Raising a lower bound with T1 and T2 operators, a few at a time: two C–H σ bonds and one lone pair of diazirine with its C–H5 bond stretched to 1.20 Å

Diazirine (CH₂N₂, SMILES C1N=N1, with its heavy atoms numbered from the left), with its C–H5 bond stretched from 1.08 to 1.20 Å. Bond lengths in Å: C–H4 1.08. We keep 6 electrons in 5 localized RHF/6-31G orbitals, and freeze the other 16. Filled in the mean field: 1 = σ(C–H4), 2 = sp(N3), 3 = σ(C–H5). Empty: 4 = σ*(C–H5), 5 = σ*(C–H4).

Let a_p and b_p remove an up and a down electron from orbital p, and E_pq = a_p†a_q + b_p†b_q. Then H = Σ h_pq E_pq + ½ Σ (pq|rs) (E_pq E_rs − δ_qr E_ps) is defined by these rounded integrals, with h_pq = h_qp and (pq|rs) = (qp|rs) = (rs|pq). Any others are set to zero. That can drop small repulsion integrals. With that and the rounding, this H is only a model of the active space. Energies are in millihartree.
h11 = −2714, h22 = −2443, h33 = −2601, h44 = −1844, h55 = −1781, h12 = 11, h13 = −118, h14 = −17, h15 = −248, h23 = 9, h24 = −1, h25 = −2, h34 = −273, h35 = −17, h45 = −15
(11|11) = 704, (11|22) = 243, (11|33) = 394, (11|44) = 399, (11|55) = 645, (22|22) = 780, (22|33) = 239, (22|44) = 242, (22|55) = 244, (33|33) = 659, (33|44) = 616, (33|55) = 395, (44|44) = 622, (44|55) = 398, (55|55) = 642
(13|13) = 15, (14|14) = 20, (15|15) = 157, (24|24) = 2, (25|25) = 2, (34|34) = 159, (35|35) = 19, (45|45) = 20
(11|12) = −8, (11|13) = 10, (11|14) = −11, (11|15) = 13, (11|24) = 2, (11|25) = −2, (11|34) = 102, (11|35) = 30, (11|45) = 2, (22|12) = 2, (22|13) = −5, (22|14) = −10, (22|15) = 32, (22|23) = 2, (22|25) = 2, (22|34) = 35, (22|35) = −10, (22|45) = −18, (33|12) = −2, (33|13) = 18, (33|14) = 29, (33|15) = 92, (33|23) = −7, (33|24) = −2, (33|25) = 2, (33|34) = 14, (33|35) = −9, (44|12) = −2, (44|13) = 12, (44|14) = 23, (44|15) = 96, (44|23) = −6, (44|34) = −8, (44|35) = −9, (44|45) = −4, (55|12) = −7, (55|13) = 5, (55|14) = −11, (55|15) = −11, (55|23) = −2, (55|34) = 104, (55|35) = 23, (55|45) = −2
(13|14) = 15, (13|15) = 13, (13|34) = 11, (13|35) = 13, (13|45) = 12, (14|15) = 6, (14|34) = −6, (14|35) = 11, (14|45) = 16, (15|25) = −2, (15|34) = 42, (15|35) = −9, (15|45) = −11, (24|34) = −2, (34|35) = 4, (34|45) = −10, (35|45) = 16

E₀ is the lowest energy of this finite-basis H for N↑ = 3 up and N↓ = 3 down electrons. Write u_p = a_p†a_p and d_p = b_p†b_p for the occupations. ⟨H⟩ is linear in the moments, the expectation values of normal-ordered products, which make up the reduced density matrices (RDMs). As H is real, we can take the state to be real, so that a product and its adjoint have the same moment. We also average every state over exchanging up and down, so that ⟨d1⟩ = ⟨u1⟩ and so on. Minimizing ⟨H⟩ over all values of the moments that meet a chosen set of necessary conditions is a semidefinite program, and gives a lower bound (the variational 2-RDM method, or bootstrap).

The N-representability conditions that we impose are:
- Sum rules: ⟨(N↑ − 3)X⟩ = ⟨(N↓ − 3)X⟩ = 0, where X is 1, a_p†a_q or b_p†b_q.
- The square O†O has ⟨O†O⟩ ≥ 0 for every real combination O of the operators in a chosen basis, so that their moment matrix ⟨A†B⟩ is positive semidefinite. It has a block for each way of changing N↑ and N↓, up to exchanging them: a†a (with b†b and 1), a†b, aa, ba, a†a†, a†b†, a and a†. Complete blocks give the P (pair), Q (hole pair) and G (particle–hole) conditions.

For a cubic operator O, the three-body terms cancel in the anticommutator {O†, O} = O†O + OO†, which we take as its square. So ⟨{O†, O}⟩ ≥ 0 is one more condition on the same moments (Erdahl). Cubic operators in the basis get blocks of their own, with entries ⟨{A†, B}⟩. The blocks are a†aa (with b†ba) and b†aa, which if complete give the T2 condition, and aaa and baa, which give T1.

This H is small enough to diagonalize, so we do that first. To make a trial state, we take the main kets of the exact lowest state, and optimize and round their amplitudes. This trial state, which we don't normalize, gives an upper bound. In its kets, pq creates the singlet pair a_p†b_q† + a_q†b_p†, and pp creates a_p†b_p†.
ψ = 1000|11 22 33⟩ − 105|11 22 44⟩ − 87|22 33 55⟩ − 19|15 22 34⟩ + 10|22 44 55⟩ − 9|13 22 44⟩ − 9|14 22 35⟩ − 9|22 33 44⟩ − 8|11 22 55⟩ − 8|13 22 55⟩ − 5|22 33 45⟩ − 4|11 22 45⟩ − 2|11 22 34⟩ − 2|11 22 35⟩ + 2|22 35 44⟩ − |12 33 55⟩ + |14 22 55⟩
Its energy is U ≈ −9932.450, and its correlation energy, counted from its first ket, is 33. The orbitals hold 1.98, 2.00, 1.98, 0.02 and 0.02 electrons. By the gap we mean U minus the lower bound, and by a gain or loss a rise or fall of the lower bound. We also use E₀ to judge our progress and decide when to stop.

We start with every linear and quadratic operator in the basis. The bound is then −9933.240.

At each step we look for single operators or small groups that would rule out the current minimizer, and shortlist them, mainly by cheap estimates that use ψ. We try each candidate by solving again, and keep the one that raises the bound most per operator. Those that we show or work through are picked afterwards: the winner, and a sample that favours large gains and violations. Choices are made before rounding, and ties or very near ties are broken arbitrarily. Gains, losses and computed bounds follow from the rounded gaps, so a very small gain or loss shows as zero. Moments, matrix entries, weights and other diagnostics are each rounded from unrounded values, so they can disagree in the last digits, or show as zero when small. Numbers are computed in floating point unless they are called proved. Proved bounds are rounded outwards, and the windows between them come from the printed numbers, as do percentages. By the minimizer we mean the optimal moments, taken near their analytic centre if they aren't unique.

The dual solution is a certificate: it writes ⟨H⟩ as the bound plus nonnegative terms, such as weighted squares. A term's slack is its value in ψ, so the slacks add up to the gap and show where the bound, or ψ, falls short. In a tight certificate, an operator's square can therefore have a large weight only if the operator nearly annihilates ψ. A certificate's split into squares isn't unique, so squares that we quote in different places can come from different splits. In tables, O combines the new operators, and perhaps some already in the basis, so that its square has a negative average at the minimizer.

Step 1. The gap is 0.790. We try 13 candidates, and show 6.
Slack in each block or other part of the certificate, leaving out any that rounds to zero: a†a 0.52, a†b 0.16, ba 0.04, a†a† 0.02, a†b† 0.05.
Terms with most slack, taking at most one from each block: the square of u1 + d1 + 0.99 u5 + 0.99 d5 + … with weight 111 has 0.30; the square of a1†b5 + 0.91 a5†b5 + 0.8 a1†b1 − 0.54 a4†b4 + … with weight 163 has 0.13.
add | O | ⟨{O†, O}⟩ | in ψ | gain
b4†a5a1, b4†a4a3, b5†a4a1 | b4†a5a1 − b4†a4a3 + 0.3 b5†a4a1 | −0.0014 | 0.00029 | 0.391
b4†a5a3, b5†a5a1, b5†a4a3 | b5†a5a1 − b5†a4a3 − 0.3 b4†a5a3 | −0.0014 | 0.00029 | 0.381
b1a4a1, b3a4a3 | b3a4a3 − 0.2 b1a4a1 | −0.00037 | 0.00025 | 0.067
b4a4a1, b5a5a1, b5a4a3 | b5a5a1 − b5a4a3 − 0.3 b4a4a1 | −0.0014 | 0.00029 | 0.381
b1a5a1, b3a5a3 | b1a5a1 − 0.2 b3a5a3 | −0.00036 | 0.00026 | 0.065
b4a5a1, b4a4a3, b5a5a3 | b4a5a1 − b4a4a3 + 0.3 b5a5a3 | −0.0014 | 0.00029 | 0.392
We keep b4a5a1, b4a4a3 and b5a5a3. Since b5a5a3 takes an electron from the nearly empty σ*(C–H4), and its adjoint puts an electron into the nearly full σ(C–H5), both nearly annihilate ψ, and its square averages to only 0.018 there. The new certificate has b5a5a3 in the square of b4a5a1 − 0.9 b4a4a3 + 0.19 b5a5a3, with weight 567.

Step 2. The gap is 0.398. We try 24 candidates, and show 8.
Terms with most slack: the square of a1†a5 + b1†b5 − a3†a4 − b3†b4 + … with weight 80 has 0.10; the square of b5a1 − b1a5 − 0.37 b4a3 + 0.37 b3a4 + … with weight 100 has 0.06.
(a) The minimizer has ⟨a1†a4†a5a3⟩ = −0.0042 (−0.0035 in ψ; coefficient −120 in ⟨H⟩, counting every term with this moment) and ⟨u4⟩ = 0.01197 (0.01173 in ψ). For A = b5a4a1 and B = b5a5a3,
⟨{A†, A}⟩ = 1 − ⟨u1⟩ − ⟨u4⟩ − ⟨u5⟩ + ⟨u1u4⟩ + ⟨u1d5⟩ + ⟨u4d5⟩ = 0.00062
⟨{A†, B}⟩ = ⟨a1†a4†a5a3⟩ = −0.0042, ⟨{B†, B}⟩ = 1 − ⟨u3⟩ − 2⟨u5⟩ + ⟨u3u5⟩ + ⟨u3d5⟩ + ⟨u5d5⟩ = 0.018
So O = A + 0.2B has ⟨{O†, O}⟩ = −0.00034, against 0.000083 in ψ.
Adding b5a4a1 gains 0.037.
(b) The minimizer has ⟨u4⟩ = 0.01197 (0.01173 in ψ) and ⟨a1†b5†b3a4⟩ = −0.00042 (−0.00016 in ψ; coefficient 44 in ⟨H⟩). For A = b1a5a4 and B = b4a4a3,
⟨{A†, A}⟩ = 1 − ⟨u1⟩ − ⟨u4⟩ − ⟨u5⟩ + ⟨u1d4⟩ + ⟨u1d5⟩ + ⟨u4u5⟩ = −0.00002
⟨{A†, B}⟩ = −⟨a1†b5†b3a4⟩ = 0.00042, ⟨{B†, B}⟩ = 1 − ⟨u3⟩ − 2⟨u4⟩ + ⟨u3u4⟩ + ⟨u3d4⟩ + ⟨u4d4⟩ = 0.0004
So O = A − 0.6B has ⟨{O†, O}⟩ = −0.00038, against 0.00010 in ψ.
Adding b1a5a4 gains 0.037.
Gains from other candidates: b1†a4a3 and b4†a5a4 → 0.047; b3†a5a1 and b5†a5a4 → 0.047; b1a4a1 and b3a4a3 → 0.043; b1a5a1 → 0.000; b3a5a3 → 0.011; b4a5a4 → 0.005.
We keep b5a4a1, which takes three electrons from σ(C–H4), σ*(C–H5) and σ*(C–H4). Since b5a4a1 takes an electron from the nearly empty σ*(C–H4), and its adjoint puts an electron into the nearly full σ(C–H4), both nearly annihilate ψ, and its square averages to only 0.0007 there. The new certificate has b5a4a1 in the square of b5a4a1 − 0.43 b4a4a3 + 0.28 b5a5a3 + 0.14 b4a5a1, with weight 125, and its cross terms with b5a4a1 supply 35 of the coefficient 40 of ⟨a4†b5†b4a5⟩ in ⟨H⟩.

Step 3. The gap is 0.361. We try 28 candidates, and show 8.
(a) The minimizer has ⟨a1†b5†b3a4⟩ = −0.00050 (−0.00016 in ψ; coefficient 44 in ⟨H⟩) and ⟨u4d5⟩ = 0.0010 (0.0006 in ψ). For A = b4†a5a4 and B = b1†a4a3,
⟨{A†, A}⟩ = ⟨u4⟩ + ⟨u4u5⟩ − ⟨u4d4⟩ − ⟨u4d5⟩ = 0
⟨{A†, B}⟩ = ⟨a1†b5†b3a4⟩ = −0.00050, ⟨{B†, B}⟩ = ⟨u1⟩ − ⟨u1d3⟩ − ⟨u1d4⟩ + ⟨u3u4⟩ = 0.0002
So O = A + 0.8B has ⟨{O†, O}⟩ = −0.00067, against 0.000059 in ψ.
Adding b1†a4a3 and b4†a5a4 gains 0.100, and separately they gain 0.000 and 0.001.
(b) The minimizer has ⟨a1†b5†b3a4⟩ = −0.00050 (−0.00016 in ψ; coefficient 44 in ⟨H⟩) and ⟨u4⟩ = 0.01201 (0.01173 in ψ). For A = b4a3a1 and B = b1a5a1,
⟨{A†, A}⟩ = 1 − ⟨u1⟩ − ⟨u3⟩ − ⟨u4⟩ + ⟨u1u3⟩ + ⟨u1d4⟩ + ⟨u3d4⟩ = 0
⟨{A†, B}⟩ = ⟨a1†b5†b3a4⟩ = −0.00050, ⟨{B†, B}⟩ = 1 − 2⟨u1⟩ − ⟨u5⟩ + ⟨u1u5⟩ + ⟨u1d1⟩ + ⟨u1d5⟩ = 0.0002
So O = A + 0.8B has ⟨{O†, O}⟩ = −0.00067, against 0.000059 in ψ.
Adding b4a3a1 and b1a5a1 gains 0.119, and separately they gain 0.002 and 0.001.
(c) The minimizer has ⟨u4⟩ = 0.01201 (0.01173 in ψ) and ⟨a1†b5†b3a4⟩ = −0.00050 (−0.00016 in ψ; coefficient 44 in ⟨H⟩). For A = b1a5a4 and B = b4a4a3,
⟨{A†, A}⟩ = 1 − ⟨u1⟩ − ⟨u4⟩ − ⟨u5⟩ + ⟨u1d4⟩ + ⟨u1d5⟩ + ⟨u4u5⟩ = −0.00002
⟨{A†, B}⟩ = −⟨a1†b5†b3a4⟩ = 0.00050, ⟨{B†, B}⟩ = 1 − ⟨u3⟩ − 2⟨u4⟩ + ⟨u3u4⟩ + ⟨u3d4⟩ + ⟨u4d4⟩ = 0.0003
So O = A − 0.7B has ⟨{O†, O}⟩ = −0.00057, against 0.00011 in ψ.
Adding b1a5a4 gains 0.099.
Gains from other candidates: b1†a3a1 → 0.001; b4†a5a4 → 0.001; b3a3a1 → 0.006; b5a3a1 and b3a4a3 → 0.113; b1a4a3 → 0.008.
We keep b1a5a4, which takes three electrons from σ(C–H4), σ*(C–H5) and σ*(C–H4). The new certificate has b1a5a4 in the square of b1a5a4 − 0.95 b4a4a3 + 0.84 b5a4a1 + 0.16 b5a5a3 + …, with weight 251, and its cross terms with b1a5a4 supply 83 of the coefficient 168 of ⟨a1†b4†b3a5⟩ in ⟨H⟩.

Step 4. The gap is 0.262. We try 23 candidates, and show 9.
Slack by part: a†a 0.177, a†b 0.008, ba 0.015, a†a† 0.011, a†b† 0.023, baa 0.028.
(a) The minimizer has ⟨u3a1†a4⟩ = −0.004 (0.000 in ψ; coefficient 72 in ⟨H⟩). For A = b4a3a1, B = b4a4a3, C = b1a5a4 and D = b3a5a3,
⟨{A†, A}⟩ = 1 − ⟨u1⟩ − ⟨u3⟩ − ⟨u4⟩ + ⟨u1u3⟩ + ⟨u1d4⟩ + ⟨u3d4⟩ = 0.00023
⟨{A†, B}⟩ = ⟨a1†a4⟩ − ⟨u3a1†a4⟩ − ⟨d4a1†a4⟩ = 0.00003, ⟨{B†, B}⟩ = 1 − ⟨u3⟩ − 2⟨u4⟩ + ⟨u3u4⟩ + ⟨u3d4⟩ + ⟨u4d4⟩ = 0.00024
⟨{A†, C}⟩ = 0, ⟨{B†, C}⟩ = −⟨a1†b5†b3a4⟩ = 0.00025, ⟨{C†, C}⟩ = 1 − ⟨u1⟩ − ⟨u4⟩ − ⟨u5⟩ + ⟨u1d4⟩ + ⟨u1d5⟩ + ⟨u4u5⟩ = 0.00028
⟨{A†, D}⟩ = −⟨a1†b4†b3a5⟩ = −0.00195, ⟨{B†, D}⟩ = ⟨a3†b5†b4a4⟩ = 0.00077, ⟨{C†, D}⟩ = ⟨a1†b4†b3a3⟩ = −0.00071, ⟨{D†, D}⟩ = 1 − 2⟨u3⟩ − ⟨u5⟩ + ⟨u3u5⟩ + ⟨u3d3⟩ + ⟨u3d5⟩ = 0.0182
So O = A − B + 0.9C + 0.2D has ⟨{O†, O}⟩ = −0.00043, against 0.00021 in ψ.
Adding b4a3a1 and b3a5a3 gains 0.034, and separately they gain 0.000 and 0.026.
(b) The minimizer has ⟨u4⟩ = 0.01202 (0.01173 in ψ). For A = b4a4a3, B = b1a5a4 and C = b3a5a3,
⟨{A†, A}⟩ = 1 − ⟨u3⟩ − 2⟨u4⟩ + ⟨u3u4⟩ + ⟨u3d4⟩ + ⟨u4d4⟩ = 0.00024
⟨{A†, B}⟩ = −⟨a1†b5†b3a4⟩ = 0.000255, ⟨{B†, B}⟩ = 1 − ⟨u1⟩ − ⟨u4⟩ − ⟨u5⟩ + ⟨u1d4⟩ + ⟨u1d5⟩ + ⟨u4u5⟩ = 0.00028
⟨{A†, C}⟩ = ⟨a3†b5†b4a4⟩ = 0.00077, ⟨{B†, C}⟩ = ⟨a1†b4†b3a3⟩ = −0.00071, ⟨{C†, C}⟩ = 1 − 2⟨u3⟩ − ⟨u5⟩ + ⟨u3u5⟩ + ⟨u3d3⟩ + ⟨u3d5⟩ = 0.018
So O = A − 0.9B − 0.1C has ⟨{O†, O}⟩ = −0.000094, against 0.00025 in ψ.
Adding b3a5a3 gains 0.026.
Gains from other candidates: b1†a4a3 and b4†a5a4 → 0.009; b5a3a1 → 0.011; b3a5a1 → 0.002; b5a5a1 → 0.004; b3a4a3 → 0.006; b1a5a3 → 0.006; b3a5a4 → 0.001.
We keep b3a5a3, which takes three electrons from σ(C–H5) and σ*(C–H4).

Step 5. The gap is 0.236. We try 22 candidates, and show 11.
Terms with most slack: the square of a1†a5 + b1†b5 − 0.88 a3†a4 − 0.88 b3†b4 + … with weight 184 has 0.08.
(a) The minimizer has ⟨u4⟩ = 0.01203 (0.01173 in ψ) and ⟨a1†a5⟩ = −0.0012 (0.0000 in ψ; coefficient −992 in ⟨H⟩). For A = b3a5a4, B = b5a5a1 and C = b3a4a1,
⟨{A†, A}⟩ = 1 − ⟨u3⟩ − ⟨u4⟩ − ⟨u5⟩ + ⟨u3d4⟩ + ⟨u3d5⟩ + ⟨u4u5⟩ = 0.000190
⟨{A†, B}⟩ = ⟨a1†b5†b3a4⟩ = −0.000257, ⟨{B†, B}⟩ = 1 − ⟨u1⟩ − 2⟨u5⟩ + ⟨u1u5⟩ + ⟨u1d5⟩ + ⟨u5d5⟩ = 0.00029
⟨{A†, C}⟩ = ⟨a1†a5⟩ − ⟨u4a1†a5⟩ − ⟨d3a1†a5⟩ = −0.00006, ⟨{B†, C}⟩ = ⟨a3†b4†b5a5⟩ = −0.00009, ⟨{C†, C}⟩ = 1 − ⟨u1⟩ − ⟨u3⟩ − ⟨u4⟩ + ⟨u1u4⟩ + ⟨u1d3⟩ + ⟨u3d4⟩ = 0.0009
So O = A + 0.8B + 0.1C has ⟨{O†, O}⟩ = −0.000053, against 0.00014 in ψ.
Adding b3a4a1, b5a5a1 and b3a5a4 gains 0.018, and separately they gain 0.003, 0.005 and 0.000.
(b) The minimizer has ⟨u4⟩ = 0.01203 (0.01173 in ψ) and ⟨a1†a5⟩ = −0.0012 (0.0000 in ψ; coefficient −992 in ⟨H⟩). For A = b4a5a1, B = b5a3a1, C = b4a4a3 and D = b5a5a3,
⟨{A†, A}⟩ = 1 − ⟨u1⟩ − ⟨u4⟩ − ⟨u5⟩ + ⟨u1u5⟩ + ⟨u1d4⟩ + ⟨u4d5⟩ = 0.00027
⟨{A†, B}⟩ = ⟨a3†b5†b4a5⟩ = −0.00015, ⟨{B†, B}⟩ = 1 − ⟨u1⟩ − ⟨u3⟩ − ⟨u5⟩ + ⟨u1u3⟩ + ⟨u1d5⟩ + ⟨u3d5⟩ = 0.00024
⟨{A†, C}⟩ = ⟨a1†a5†a4a3⟩ = −0.00008, ⟨{B†, C}⟩ = −⟨a1†b5†b4a4⟩ = 0.00013, ⟨{C†, C}⟩ = 1 − ⟨u3⟩ − 2⟨u4⟩ + ⟨u3u4⟩ + ⟨u3d4⟩ + ⟨u4d4⟩ = 0.00025
⟨{A†, D}⟩ = ⟨a1†b4†b5a3⟩ = −0.00193, ⟨{B†, D}⟩ = ⟨a1†a5⟩ − ⟨u3a1†a5⟩ − ⟨d5a1†a5⟩ = −0.00023, ⟨{C†, D}⟩ = ⟨a4†b4†b5a5⟩ = 0.00155, ⟨{D†, D}⟩ = 1 − ⟨u3⟩ − 2⟨u5⟩ + ⟨u3u5⟩ + ⟨u3d5⟩ + ⟨u5d5⟩ = 0.0183
So O = A + 0.8B − 0.8C + 0.2D has ⟨{O†, O}⟩ = −0.00030, against 0.00018 in ψ.
Adding b5a3a1 gains 0.010.
Gains from other candidates: b1†a4a3 and b4†a5a4 → 0.014; b3†a3a1 and b5†a5a1 → 0.005; b3†a5a1 and b5†a5a4 → 0.008; b1a3a1 → 0.010; b3a3a1 → 0.009; b4a3a1 → 0.008; b3a4a1 → 0.003; b1a5a1 → 0.009; b3a4a3 → 0.009.
We keep b5a3a1, which takes three electrons from σ(C–H4), σ(C–H5) and σ*(C–H4).

Step 6. The gap is 0.226. We try 21 candidates, and show 6.
add | O | ⟨{O†, O}⟩ | in ψ | gain
b1†a4a3, b4†a5a4 | b1†a4a3 + 0.8 b4†a5a4 | −0.00011 | 0.000055 | 0.011
b3†a5a1, b5†a5a4 | b3†a5a1 − 0.9 b5†a5a4 | −0.000080 | 0.000052 | 0.007
b3a3a1 | b4a4a3 − 0.8 b1a5a4 + 0.01 b3a3a1 | −0.000067 | 0.000078 | 0.011
b3a3a1, b4a4a1 | b5a4a1 + 0.7 b4a4a3 + 0.2 b5a5a3 + 0.15 b4a4a1 + 0.03 b3a3a1 | −0.00021 | 0.000086 | 0.033
b4a3a1 | b4a3a1 − 0.9 b4a4a3 + 0.6 b1a5a4 + 0.1 b3a5a3 | −0.00019 | 0.00011 | 0.004
b3a4a3 | b5a4a1 + b3a4a3 − 0.6 b5a3a1 + 0.2 b5a5a3 | −0.00036 | 0.00016 | 0.017
We keep b3a4a3, which takes three electrons from σ(C–H5) and σ*(C–H5). The new certificate has b3a4a3 in the square of b3a4a3 − 0.78 b5a3a1 + 0.51 b4a5a1 + 0.11 b5a5a3 + …, with weight 155, and its cross terms with b3a4a3 supply 35 of the coefficient 64 of ⟨a3†b4†b5a5⟩ in ⟨H⟩.

Step 7. The gap is 0.209. We try 24 candidates, and show 6.
add | O | ⟨{O†, O}⟩ | in ψ | gain
b3†a3a1, b5†a5a1 | b3†a3a1 − 0.9 b5†a5a1 | −0.00030 | 0.000072 | 0.004
b1a3a1 | (no short one found with round coefficients and a sizeable violation) | – | – | 0.013
b4a3a1 | b4a3a1 + 0.7 b4a5a1 − 0.7 b4a4a3 + 0.1 b3a5a3 + 0.1 b5a5a3 | −0.00021 | 0.000035 | 0.002
b3a4a1, b5a4a3, b3a5a4 | b3a5a4 − 0.9 b5a4a3 + 0.1 b3a4a1 | −0.00030 | 0.000088 | 0.013
b3a5a1 | b5a3a1 + 0.9 b3a5a1 | −0.00020 | 0.00015 | 0.013
b4a5a4 | b3a4a3 − 0.7 b5a3a1 − 0.07 b3a5a3 − 0.01 b4a5a4 | −0.000043 | 0.000015 | 0.010
We keep b1a3a1, which takes three electrons from σ(C–H4) and σ(C–H5).

Step 8. The gap is 0.196. We try 22 candidates, and show 10.
Slack by part: a†a 0.138, a†b 0.007, ba 0.009, a†a† 0.009, a†b† 0.014, baa 0.019.
(a) The minimizer has ⟨a3†b5†b3a5⟩ = −0.00039 (−0.00017 in ψ; coefficient 38 in ⟨H⟩). For A = b3†a3a1 and B = b5†a5a1,
⟨{A†, A}⟩ = ⟨u3⟩ + ⟨u1u3⟩ − ⟨u1d3⟩ − ⟨u3d3⟩ = 0.00019
⟨{A†, B}⟩ = −⟨a3†b5†b3a5⟩ = 0.00039, ⟨{B†, B}⟩ = ⟨u5⟩ + ⟨u1u5⟩ − ⟨u1d5⟩ − ⟨u5d5⟩ = 0.00024
So O = A − 0.9B has ⟨{O†, O}⟩ = −0.00032, against 0.000072 in ψ.
Adding b3†a3a1 and b5†a5a1 gains 0.004, though neither helps alone.
(b) The minimizer has ⟨d1a3†a5⟩ = −0.0029 (−0.0019 in ψ; coefficient 120 in ⟨H⟩) and ⟨u4⟩ = 0.01193 (0.01173 in ψ). For A = b4a5a1, B = b3a4a1, C = b5a4a1 and D = b3a5a3,
⟨{A†, A}⟩ = 1 − ⟨u1⟩ − ⟨u4⟩ − ⟨u5⟩ + ⟨u1u5⟩ + ⟨u1d4⟩ + ⟨u4d5⟩ = 0.000282
⟨{A†, B}⟩ = ⟨a3†b4†b5a4⟩ = 0.000087, ⟨{B†, B}⟩ = 1 − ⟨u1⟩ − ⟨u3⟩ − ⟨u4⟩ + ⟨u1u4⟩ + ⟨u1d3⟩ + ⟨u3d4⟩ = 0.00095
⟨{A†, C}⟩ = ⟨a4†b5†b4a5⟩ = 0.000471, ⟨{B†, C}⟩ = −⟨a3†a5⟩ + ⟨d1a3†a5⟩ + ⟨d4a3†a5⟩ = −0.000140, ⟨{C†, C}⟩ = 1 − ⟨u1⟩ − ⟨u4⟩ − ⟨u5⟩ + ⟨u1u4⟩ + ⟨u1d5⟩ + ⟨u4d5⟩ = 0.00087
⟨{A†, D}⟩ = ⟨a1†b4†b3a3⟩ = −0.00019, ⟨{B†, D}⟩ = ⟨a1†a4†a5a3⟩ = −0.00386, ⟨{C†, D}⟩ = 0, ⟨{D†, D}⟩ = 1 − 2⟨u3⟩ − ⟨u5⟩ + ⟨u3u5⟩ + ⟨u3d3⟩ + ⟨u3d5⟩ = 0.0182
So O = A − 0.7B − 0.6C − 0.15D has ⟨{O†, O}⟩ = −0.000088, against 0.00011 in ψ.
Adding b3a4a1 gains 0.003.
(c) The minimizer has ⟨a3†b5†b3a5⟩ = −0.00039 (−0.00017 in ψ; coefficient 38 in ⟨H⟩). For A = b5a3a1 and B = b3a5a1,
⟨{A†, A}⟩ = 1 − ⟨u1⟩ − ⟨u3⟩ − ⟨u5⟩ + ⟨u1u3⟩ + ⟨u1d5⟩ + ⟨u3d5⟩ = 0.00020
⟨{A†, B}⟩ = ⟨a3†b5†b3a5⟩ = −0.00039, ⟨{B†, B}⟩ = 1 − ⟨u1⟩ − ⟨u3⟩ − ⟨u5⟩ + ⟨u1u5⟩ + ⟨u1d3⟩ + ⟨u3d5⟩ = 0.00033
So O = A + 0.8B has ⟨{O†, O}⟩ = −0.00021, against 0.00013 in ψ.
Adding b3a5a1 gains 0.012.
Gains from other candidates: b1†a5a3, b3†a3a1 and b5†a5a1 → 0.006; b4a3a1 → 0.002; b1a4a1 → 0.009; b1a5a1 → 0.004; b1a4a3 → 0.004; b5a4a3 and b3a5a4 → 0.009; b4a5a4 → 0.012.
We keep b3a5a1, which takes three electrons from σ(C–H4), σ(C–H5) and σ*(C–H4). The new certificate has b3a5a1 in the square of b4a4a3 − 0.94 b4a5a1 − 0.9 b5a3a1 − 0.26 b3a5a1 + …, with weight 162, and its cross terms with b3a5a1 supply 80 of the coefficient 408 of ⟨d1a3†a4⟩ in ⟨H⟩.

Step 9. The gap is 0.184. We try 21 candidates, and show 6.
add | O | ⟨{O†, O}⟩ | in ψ | gain
b4a3a1 | b4a3a1 − 0.6 b4a4a3 + 0.1 b3a5a3 + 0.07 b5a5a3 | −0.000070 | 0.000035 | 0.002
b1a4a1 | b5a3a1 − 0.4 b3a5a1 − 0.15 b1a4a1 | −0.000042 | 0.000042 | 0.004
b1a4a1, b4a5a4 | b3a5a1 − 0.9 b5a3a1 + 0.2 b1a4a1 − 0.1 b3a5a3 − 0.02 b4a5a4 | −0.00017 | 0.000009 | 0.026
b3a4a1, b1a4a3, b5a5a4 | b5a3a1 − 0.9 b3a4a1 − 0.7 b1a4a3 − 0.26 b3a5a3 − 0.02 b5a5a4 | −0.00014 | 0.000070 | 0.016
b5a4a3 | b5a3a1 − b3a4a3 + 0.7 b5a4a3 | −0.00019 | 0.000090 | 0.003
b4a5a4 | b3a4a3 − 0.5 b5a3a1 + 0.4 b3a5a1 − 0.1 b3a5a3 − 0.02 b4a5a4 | −0.000054 | 0.0000056 | 0.018
We keep b4a5a4, which takes three electrons from σ*(C–H5) and σ*(C–H4). The new certificate has b4a5a4 in the square of b3a4a3 + 0.74 b3a5a1 − 0.36 b4a4a3 − 0.025 b4a5a4 + …, with weight 451, and its cross terms with b4a5a4 supply −16 of the coefficient −24 of ⟨a1†b3†b4a4⟩ in ⟨H⟩.

Step 10. The gap is 0.166. We try 22 candidates, and show 10.
Terms with most slack: the square of a1†a5 + b1†b5 + 0.97 a3†a4 + 0.97 b3†b4 + … with weight 165 has 0.046.
add | O | ⟨{O†, O}⟩ | in ψ | gain
b1†a4a3, b3†a3a1, b4†a5a3 | b3†a3a1 + 0.5 b1†a4a3 − 0.1 b4†a5a3 | −0.00011 | 0.000043 | 0.006
b3a3a1, b4a3a1, b4a4a1, b5a4a3, b4a5a3 | b4a5a3 − 0.6 b3a4a3 − 0.4 b4a3a1 + 0.24 b4a4a1 + 0.1 b5a4a3 + 0.002 b3a3a1 | −0.00010 | 0.00018 | 0.076
b4a3a1 | b4a3a1 − 0.5 b4a4a3 − 0.3 b5a4a1 + 0.1 b3a5a3 | −0.00014 | 0.000051 | 0.005
b1a4a1 | b3a5a1 + 0.1 b1a4a1 − 0.1 b3a5a3 − 0.02 b4a5a4 | −0.000042 | 0.000010 | 0.008
b4a4a1, b4a5a3 | b4a5a3 − 0.9 b3a4a3 + 0.7 b5a3a1 + 0.2 b4a4a1 | −0.00029 | 0.00011 | 0.025
b1a5a1 | b1a5a1 − 0.8 b4a5a1 − 0.5 b1a5a4 − 0.1 b3a5a3 | −0.00021 | 0.000061 | 0.008
b5a5a1 | b3a5a1 + 0.8 b5a3a1 + 0.5 b5a5a1 − 0.1 b3a5a3 − 0.02 b4a5a4 | −0.000068 | 0.00016 | 0.006
b1a4a3 | b4a4a3 − 0.8 b4a5a1 + 0.6 b1a4a3 − 0.2 b5a5a3 | −0.000071 | 0.00012 | 0.007
b5a4a3 | b5a3a1 − 0.9 b3a4a3 + 0.8 b5a4a3 | −0.00022 | 0.00011 | 0.005
b4a5a3 | b5a3a1 − b3a4a3 + 0.4 b4a5a3 | −0.000092 | 0.00010 | 0.010
We keep b3a3a1, b4a3a1, b4a4a1, b5a4a3 and b4a5a3.

Step 11. The gap is 0.090. We try 28 candidates, and show 3.
Terms with most slack: the square of a3†a4 + b3†b4 + 0.5 a1†a5 + 0.5 b1†b5 + … with weight 234 has 0.033; the square of a3†b4 − 0.32 a5†b5 − 0.29 a1†b1 − 0.27 a4†b4 + … with weight 416 has 0.008; the square of b1a5a4 − 0.81 b5a4a1 + 0.42 b4a5a3 − 0.38 b4a4a3 + … with weight 466 has 0.007.
add | O | ⟨{O†, O}⟩ | in ψ | gain
b1a4a1 | b3a5a1 − 0.8 b5a3a1 + 0.2 b1a4a1 − 0.1 b3a5a3 − 0.02 b4a5a4 | −0.000045 | 0.000015 | 0.010
b1a5a1 | b1a5a4 − 0.9 b1a5a1 − 0.13 b5a5a3 + 0.1 b3a5a3 | −0.000068 | 0.000036 | 0.005
b3a5a4 | b3a5a4 + 0.3 b3a5a1 + 0.1 b4a4a1 − 0.005 b4a5a4 | −0.000029 | 0.000010 | 0.009
We keep b1a4a1, which takes three electrons from σ(C–H4) and σ*(C–H5).

With 17 operators added, the bound is −9932.530 and the gap is 0.080. We stop here, because little is left to gain in this way.

Gains from completing one block: a†aa → 0.056; b†aa → 0.030; aaa → 0.000; baa → 0.030.
Completing every cubic block would leave a gap of 0.024.

To see which of the first 10 choices still matter, we take each out of the final basis in turn:
operators | gain when added | loss if removed now
b4a5a1, b4a4a3, b5a5a3 | 0.392 | 0.072
b5a4a1 | 0.037 | 0.021
b1a5a4 | 0.099 | 0.022
b3a5a3 | 0.026 | 0.011
b5a3a1 | 0.010 | 0.018
b3a4a3 | 0.017 | 0.015
b1a3a1 | 0.013 | 0.015
b3a5a1 | 0.012 | 0.027
b4a5a4 | 0.018 | 0.016
b3a3a1, b4a3a1, b4a4a1, b5a4a3, b4a5a3 | 0.076 | 0.078

Call an orbital full if it holds over 1.5 electrons in ψ, empty if under 0.5, and otherwise half-full. This is what the bound loses when a whole class of operators is taken out of the basis, leaving aside the constant and any linear operators:
takes electrons from | puts them into | operators | loss
full, full, full | – | 2 | 0.047
empty, full, full | – | 6 | 0.098
empty, empty, full | – | 8 | 0.240
empty, empty, empty | – | 1 | 0.016

The sum-of-squares certificate for the conditions that we chose, rounded to rational numbers and verified in exact arithmetic, proves E₀ ≥ −9932.531. These are some of its main squares:
weight | operator | slack
822 | b5a5 + 0.12 b4a4 − 0.1 b5a4 − 0.1 b4a5 + … | 0.006
203 | b3†b4 + 0.91 a3†a4 + 0.63 b1†b5 − 0.56 + … | 0.029
732 | b3a5a1 − 0.41 b4a4a3 + 0.22 b3a4a3 + 0.18 b5a4a3 + … | 0.002
631 | b4a5a3 − 0.8 b5a4a1 + 0.29 b1a5a4 + 0.14 b4a4a1 + … | 0.003
484 | b4a4a3 − 0.51 b3a4a3 − 0.35 b4a5a1 + 0.11 b5a3a1 + … | 0.001
172 | b4a5a1 + 0.89 b5a4a1 + 0.26 b5a5a3 + 0.15 b4a4a1 + … | 0.0004

With the trial state, we have proved −9932.531 ≤ E₀ ≤ −9932.449, a window of 0.082, or 0.25% of ψ's correlation energy. Our earlier diagonalization gave E₀ ≈ −9932.473, so the lower bound is off by 0.058 and the upper by 0.024.